A wire network of eight cells at flux 3/10 per square

· 1 2 3 ·
4 1 2 3 5
6 6 7 · ·
8 6 · · ·

Equal digits mark the unit squares of one cell, and thin wires follow the cells' outlines. With f = 3/10 flux quanta per square, bound the lowest eigenvalue λ of (−i d/ds − a)², where a is the vector potential along a wire and junctions are Kirchhoff. In a superconductor, λ sets the Little–Parks shift of Tc.

Bounds are rounded outwards (lower ones down, upper ones up). Percentages come from the printed bounds.

From the picture's lower left corner, the junctions are at A(2, 4), B(3, 4), C(1, 3), D(4, 3), E(0, 2), F(1, 2), G(2, 2), H(3, 2), I(4, 2), J(0, 1), K(2, 1), L(1, 0). A ring of length P whose flux is δ from an integer costs at least (2πδ/P)². Share out each wire's kinetic energy among rings:

cells enclosed | wires | P | flux | level | share | share×level ≥
1 | AC AG CF FG | 6 | 3/5 | 4π²/225 | 3/10 | 0.0526
2 | AB AG BH GH | 6 | 3/5 | 4π²/225 | 1/5 | 0.0350
3 | BD BH DI HI | 6 | 3/5 | 4π²/225 | 3/10 | 0.0526
4 | CE CF EF | 4 | 3/10 | 9π²/400 | 1/5 | 0.0444
5 | DI DI′ | 4 | 3/10 | 9π²/400 | 2/5 | 0.0888
7 | GH GK HK | 4 | 3/10 | 9π²/400 | 1/10 | 0.0222
8 | JL JL′ | 4 | 3/10 | 9π²/400 | 3/10 | 0.0666
1, 6 | AC AG CF EF EJ GK JL KL | 12 | 3/2 | π²/144 | 1/5 | 0.0137
1, 2, 4 | AB AC BH CE EF FG GH | 10 | 3/2 | π²/100 | 1/10 | 0.0098
2, 3, 7 | AB AG BD DI GK HI HK | 10 | 3/2 | π²/100 | 3/10 | 0.0296
4, 6, 8 | CE CF EJ FG GK JL′ KL | 10 | 3/2 | π²/100 | 1/5 | 0.0197
6, 7, 8 | EF EJ FG GH HK JL′ KL | 10 | 3/2 | π²/100 | 2/5 | 0.0394
1, 2, 4, 6 | AB AC BH CE EJ GH GK JL KL | 14 | 12/5 | 4π²/1225 | 1/5 | 0.0064

No wire's shares may exceed 1 in all, and each wire collects share×level from every ring through it. The phase θ is for later.

wire | cells beside it | ℓ | θ = 2πf∫x dy | share used | cost per probability
AB | 2 | 1 | 0 | 4/5 | 0.0350 + 0.0098 + 0.0296 + 0.0064 = 0.0808
AC | 1 | 2 | −3π/5 | 4/5 | 0.0526 + 0.0137 + 0.0098 + 0.0064 = 0.0825
AG | 1, 2 | 2 | −12π/5 | 1 | 0.0526 + 0.0350 + 0.0137 + 0.0296 = 0.1309
BD | 3 | 2 | −12π/5 | 3/5 | 0.0526 + 0.0296 = 0.0822
BH | 2, 3 | 2 | −18π/5 | 4/5 | 0.0350 + 0.0526 + 0.0098 + 0.0064 = 0.1038
CE | 4 | 2 | 0 | 7/10 | 0.0444 + 0.0098 + 0.0197 + 0.0064 = 0.0803
CF | 1, 4 | 1 | −3π/5 | 9/10 | 0.0526 + 0.0444 + 0.0137 + 0.0197 = 0.1304
DI | 3, 5 | 1 | −12π/5 | 1 | 0.0526 + 0.0888 + 0.0296 = 0.1710
DI′ | 5 | 3 | −3π | 2/5 | 0.0888
EF | 4, 6 | 1 | 0 | 9/10 | 0.0444 + 0.0137 + 0.0098 + 0.0394 = 0.1073
EJ | 6 | 1 | 0 | 1 | 0.0137 + 0.0197 + 0.0394 + 0.0064 = 0.0792
FG | 1, 6 | 1 | 0 | 1 | 0.0526 + 0.0098 + 0.0197 + 0.0394 = 0.1215
GH | 2, 7 | 1 | 0 | 1 | 0.0350 + 0.0222 + 0.0098 + 0.0394 + 0.0064 = 0.1128
GK | 6, 7 | 1 | −6π/5 | 1 | 0.0222 + 0.0137 + 0.0296 + 0.0197 + 0.0064 = 0.0916
HI | 3 | 1 | 0 | 3/5 | 0.0526 + 0.0296 = 0.0822
HK | 7 | 2 | −9π/5 | 4/5 | 0.0222 + 0.0296 + 0.0394 = 0.0912
JL | 6, 8 | 2 | −3π/5 | 7/10 | 0.0666 + 0.0137 + 0.0064 = 0.0867
JL′ | 8 | 2 | 0 | 9/10 | 0.0666 + 0.0197 + 0.0394 = 0.1257
KL | 6 | 2 | −6π/5 | 1 | 0.0137 + 0.0197 + 0.0394 + 0.0064 = 0.0792

The cheapest wire bounds the whole, so λ ≥ 0.0792, set by EJ and KL. From above, London's trial state has constant modulus. If its phase winds (1, 0, 1, 0, 0, 1, 0, 0) times around the cells, its loop currents 2πj obey Kirchhoff's equations, with lengths as resistances and winding − flux as the source:

6j₁ − 2j₂ − j₄ − j₆ = 1 − 3/5
−2j₁ + 6j₂ − 2j₃ − j₇ = −3/5
−2j₂ + 6j₃ − j₅ = 1 − 3/5
−j₁ + 4j₄ − j₆ = −3/10
−j₃ + 4j₅ = −3/10
−j₁ − j₄ + 8j₆ − j₇ − 2j₈ = 1 − 9/10
−j₂ − j₆ + 4j₇ = −3/10
−2j₆ + 4j₈ = −3/10

Thus j ≈ (0.0118, −0.1081, 0.0189, −0.0802, −0.0703, −0.0327, −0.1102, −0.0913), and Σj×(right side) ≈ 0.1795. Times 4π², over the total length 30, this gives λ ≤ 0.2363. The windings (1, 1, 1, 0, 0, 1, 0, 0) give the next-lowest value, 0.2589.

Solving on each wire gives an exact count. The levels below k² number Σ⌊kℓ/π⌋ plus the negative pivots of the Hermitian matrix with diagonal Σ cot kℓ and off-diagonals −Σexp(iθ)/sin kℓ.

Here every kℓ is below π, so only the pivots count.

k | pivots, A to L | count
0.4466 | 3.70, 2.25, 2.96, 2.32, 4.41, 3.28, 4.83, 4.07, 1.16, 1.82, 1.91, 4.0×10⁻⁵ | 0
0.4467 | 3.70, 2.25, 2.96, 2.32, 4.41, 3.28, 4.83, 4.07, 1.16, 1.81, 1.91, −0.0025 | 1

The count gives 0.199451 ≤ λ ≤ 0.199541. The rings reach 40% of that upper bound, and London's exceeds it by 18%.

The three methods at this and other fields:

flux f | rings' bound, best shares | λ | London's bound | windings
1/20 | 0.0166 | 0.0334 to 0.0335 | 0.0340 | (0, 0, 0, 0, 0, 0, 0, 0)
1/10 | 0.0505 | 0.105 to 0.106 | 0.133 | (0, 0, 0, 0, 0, 1, 0, 0)
1/5 | 0.0645 | 0.134 to 0.135 | 0.167 | (0, 1, 0, 0, 0, 1, 0, 0)
3/10 | 0.0837 | 0.199451 to 0.199541 | 0.237 | (1, 0, 1, 0, 0, 1, 0, 0)
2/5 | 0.0645 | 0.189 to 0.190 | 0.268 | (1, 1, 1, 0, 0, 2, 0, 0)
1/2 | 0.0954 | 0.179 to 0.180 | 0.342 | (1, 1, 1, 0, 1, 2, 0, 0)